Model of an ion on a combination sideband and a blue sideband with a Stark term: bounds on ⟨σz⟩

A doublet (σz = ±1, σ₊ = σ₋† = |↑⟩⟨↓|) couples to untruncated oscillators a and b. In units of a's quantum,
H = a†a + b†b + 0.25σz + 0.25σz a†a + 0.25(abσ₊ + a†b†σ₋) + 1.5(a†σ₊ + aσ₋).
Enclose ⟨σz⟩ in the lowest of the states that H connects to |0,0,↓⟩ (no quanta in a, none in b).

Bounds are rounded outwards (lower ones down, upper ones up), and pivots are rounded down. Widths come from the printed numbers.

abσ₊ annihilates |0,0,↓⟩, and a†σ₊ and a†b†σ₋ alternately generate |0,0,↓⟩, |1,0,↑⟩, |2,1,↓⟩, |3,1,↑⟩, |4,2,↓⟩, …. In this chain d(n) = ⟨n|H|n⟩ and β(n) = ⟨n−1|H|n⟩², counting sites from 0.
|2j,j,↓⟩: d(2j) = 2j + j − 0.25 − 0.25(2j) = 2.5j − 0.25, β(2j) = 0.0625j(2j).
|2j+1,j,↑⟩: d(2j+1) = (2j+1) + j + 0.25 + 0.25(2j+1) = 3.5j + 1.5, β(2j+1) = 2.25(2j+1).
Thus d = −0.25, 1.5, 2.25, 5, 4.75, 8.5, 7.25, 12, … and β = 0, 2.25, 0.125, 6.75, 0.5, 11.25, 1.125, 15.75, ….

The lowest state is a trial state for H + εσz, whose lowest level therefore obeys E(ε) ≤ E(0) + ε⟨σz⟩. So E(0) is needed from above, and E(±ε) from below. The state ψ = (100, −58, 9, −4) has Σψ² = 13461 and Σdψ² = −2500 + 5046 + 182.25 + 80 = 2808.25, and the links subtract 2(5800√2.25 + 522√0.125 + 36√6.75) ≥ 17956.1, so ⟨H⟩ ≤ (2808.25 − 17956.1)/13461 ≤ −1.1253. Its own value of σz, (−10000 + 3364 − 81 + 16)/13461 ≈ −0.498, is no bound.

For ε = 0.05, d(2j) = 2.5j − 0.3 and d(2j+1) = 3.5j + 1.55. For any weight q > 0, a link can lower the energy by at most qψ(n)² + (β/q)ψ(n−1)², by a completed square. So H ≥ diag R, with R(n) = d(n) − q(n) − β(n+1)/q(n+1) and q(0) = 0. The weights q(2j) = 0.625(2j) and q(2j+1) = 1.5(2j+1) give
R(2j) = 2.5j − 0.3 − 0.625(2j) − 1.5 = 1.25j − 1.8,
R(2j+1) = 3.5j + 1.55 − 1.5(2j+1) − 0.1(j+1) = 0.4j − 0.05.
Beyond site 3, R(n) ≥ R(4) = 0.7 ≥ x = −1.1509, so there the pivots of H − x, eliminated inwards by p(n) = d(n) − x − β(n+1)/p(n+1), are at least q(n). From q(4) = 2.5, rounding down:
p(3): 6.2009 − 0.5/2.5 → 6.0009
p(2): 3.3509 − 6.75/6.0009 → 2.226
p(1): 2.7009 − 0.125/2.226 → 2.6447
p(0): 0.8509 − 2.25/2.6447 → 0.0001
All are positive, so E(0.05) ≥ −1.1509.

For ε = −0.05, d(2j) = 2.5j − 0.2 and d(2j+1) = 3.5j + 1.45. The same q gives R(2j) = 1.25j − 1.7 and R(2j+1) = 0.4j − 0.15. Beyond site 3, R(n) ≥ R(5) = 0.65 ≥ x = −1.1016, and from q(4) = 2.5:
p(3): 6.0516 − 0.5/2.5 → 5.8516
p(2): 3.4016 − 6.75/5.8516 → 2.248
p(1): 2.5516 − 0.125/2.248 → 2.4959
p(0): 0.9016 − 2.25/2.4959 → 0.0001
So E(−0.05) ≥ −1.1016.

Hence ⟨σz⟩ ≥ (−1.1509 + 1.1253)/0.05 = −0.512 and ⟨σz⟩ ≤ (−1.1253 + 1.1016)/0.05 = −0.474. With more digits in the energies:
last site kept | ε | lower | upper | width/range of σz
1 | ±0.1 | −0.76 | −0.20 | 0.28
1 | ±0.01 | −3.02 | 2.06 | 2.5
1 | ±0.001 | −25.9 | 24.9 | 25
3 | ±0.1 | −0.517 | −0.468 | 0.025
3 | ±0.01 | −0.519 | −0.467 | 0.026
3 | ±0.001 | −0.73 | −0.26 | 0.24
8 | ±0.1 | −0.515 | −0.470 | 0.023
8 | ±0.01 | −0.4955 | −0.4910 | 0.0023
8 | ±0.001 | −0.49347 | −0.49303 | 2.2e-4

The curvature −E″(0) ≈ 0.44 adds about 0.44|ε| to the width at small ε, while errors in the energies are divided by |ε|. From the row with last site 8 and ε = ±0.001, −0.49347 ≤ ⟨σz⟩ ≤ −0.49303.